Temple's inequality for the quantum dimer model on an open ladder of four rungs

The bonds ⟨ij⟩ are 1–2, 1–3, 2–4, 3–4, 3–5, 4–6, 5–6, 5–7, 6–8, 7–8. The states are the coverings of all sites by disjoint bonds. Each way of re-pairing two dimers has amplitude −t, and adds v to the energy of the covering that allows it. Enclose the lowest eigenvalue E₀ for
  (a) t = 2; v = 5
  (b) t = 1; v = −3

Bounds on energies and overlaps are rounded outwards (lower ones down, upper ones up). Percentages come from the rounded numbers as printed.

(a) No off-diagonal element is positive, so by Perron–Frobenius some ground state is nonnegative and has every symmetry. Up to the site permutations (1 2)(3 4)(5 6)(7 8) and (1 7)(2 8)(3 5)(4 6), the amplitudes (with their weights) are ψ₁ on [1–2 3–4 5–6 7–8] (1), ψ₂ on [1–2 3–4 5–7 6–8] (2), ψ₃ on [1–2 3–5 4–6 7–8] (1), ψ₄ on [1–3 2–4 5–7 6–8] (1). The weight w counts the configurations that share an amplitude. H is symmetric for the squared norm Σ wψ², and ⟨H⟩ = Σ wψ(Hψ)/Σ wψ². On the amplitudes, H acts as
  (Hψ)₁ = 15ψ₁ − 4ψ₂ − 2ψ₃
  (Hψ)₂ = −2ψ₁ + 10ψ₂ − 2ψ₄
  (Hψ)₃ = −2ψ₁ + 5ψ₃
  (Hψ)₄ = −4ψ₂ + 10ψ₄

Delete row and column 3. What is left maps (2, 4, 5) to (14, 26, 34), so none of its levels is below the smallest entry-by-entry ratio of the second vector to the first (Barta). By interlacing, the second level of these equations is at least β = 13/2. Then ⟨(H − E₀)(H − β)⟩ ≥ 0 gives E₀ ≥ ⟨H⟩ − σ²/(β − ⟨H⟩), for a state of variance σ² with ⟨H⟩ < β (Temple), while E₀ ≤ ⟨H⟩.

ψ = (1, 0, 4, 0) has Hψ = (7, −2, 18, 0), and
  ⟨ψ|ψ⟩ = 1 + 16 = 17
  ⟨ψ|Hψ⟩ = 7 + 72 = 79
  ⟨Hψ|Hψ⟩ = 49 + 8 + 324 = 381
So ⟨H⟩ = 79/17 ≤ 4.6471 and σ² = 381/17 − (79/17)² ≈ 0.8166. In terms of the three sums, Temple's bound is (β⟨ψ|Hψ⟩ − ⟨Hψ|Hψ⟩)/(β⟨ψ|ψ⟩ − ⟨ψ|Hψ⟩), so E₀ ≥ [(13/2)·79 − 381]/[(13/2)·17 − 79] = 265/63 ≥ 4.2063.

ψ = (4, 2, 16, 1) has Hψ = (20, 10, 72, 2), and
  ⟨ψ|ψ⟩ = 16 + 8 + 256 + 1 = 281
  ⟨ψ|Hψ⟩ = 80 + 40 + 1152 + 2 = 1274
  ⟨Hψ|Hψ⟩ = 400 + 200 + 5184 + 4 = 5788
So ⟨H⟩ = 1274/281 ≤ 4.5339 and σ² = 5788/281 − (1274/281)² ≈ 0.0425. Then E₀ ≥ [(13/2)·1274 − 5788]/[(13/2)·281 − 1274] = 4986/1105 ≥ 4.5122. This state's squared overlap with the ground state is at least (β − ⟨H⟩)/(β − E₀) (Eckart), and so by the lower bound at least 0.989.

Hence 4.5122 ≤ E₀ ≤ 4.5339, a gap of 4.7% of the trial energy's depth below the best unsymmetrized configuration (at 5). Numerically (uncertified) E₀ ≈ 4.5281, so the lower bound has 73% of the slack.

(b) Now
  (Hψ)₁ = −9ψ₁ − 2ψ₂ − ψ₃
  (Hψ)₂ = −ψ₁ − 6ψ₂ − ψ₄
  (Hψ)₃ = −ψ₁ − 3ψ₃
  (Hψ)₄ = −2ψ₂ − 6ψ₄

Delete row and column 1. What is left maps (2, 1, 3) to (−15, −3, −22), so β = −15/2.

ψ = (4, 1, 1, 1) has Hψ = (−39, −11, −7, −8), and
  ⟨ψ|ψ⟩ = 16 + 2 + 1 + 1 = 20
  ⟨ψ|Hψ⟩ = −156 − 22 − 7 − 8 = −193
  ⟨Hψ|Hψ⟩ = 1521 + 242 + 49 + 64 = 1876
So ⟨H⟩ = −193/20 = −9.65 and σ² = 1876/20 − (193/20)² = 0.6775. Then E₀ ≥ [−(15/2)·(−193) − 1876]/[−(15/2)·20 + 193] = −857/86 ≥ −9.9652.

ψ = (13, 4, 2, 2) has Hψ = (−127, −39, −19, −20), and
  ⟨ψ|ψ⟩ = 169 + 32 + 4 + 4 = 209
  ⟨ψ|Hψ⟩ = −1651 − 312 − 38 − 40 = −2041
  ⟨Hψ|Hψ⟩ = 16129 + 3042 + 361 + 400 = 19932
So ⟨H⟩ = −2041/209 ≤ −9.7655 and σ² = 19932/209 − (2041/209)² ≈ 0.0024. Then E₀ ≥ [−(15/2)·(−2041) − 19932]/[−(15/2)·209 + 2041] = −9249/947 ≥ −9.7667. This state's squared overlap with the ground state is at least 0.999.

Hence −9.7667 ≤ E₀ ≤ −9.7655, a gap of 0.16% of the trial energy's depth below the best unsymmetrized configuration (at −9). Numerically E₀ ≈ −9.76604, so the lower bound has 55% of the slack.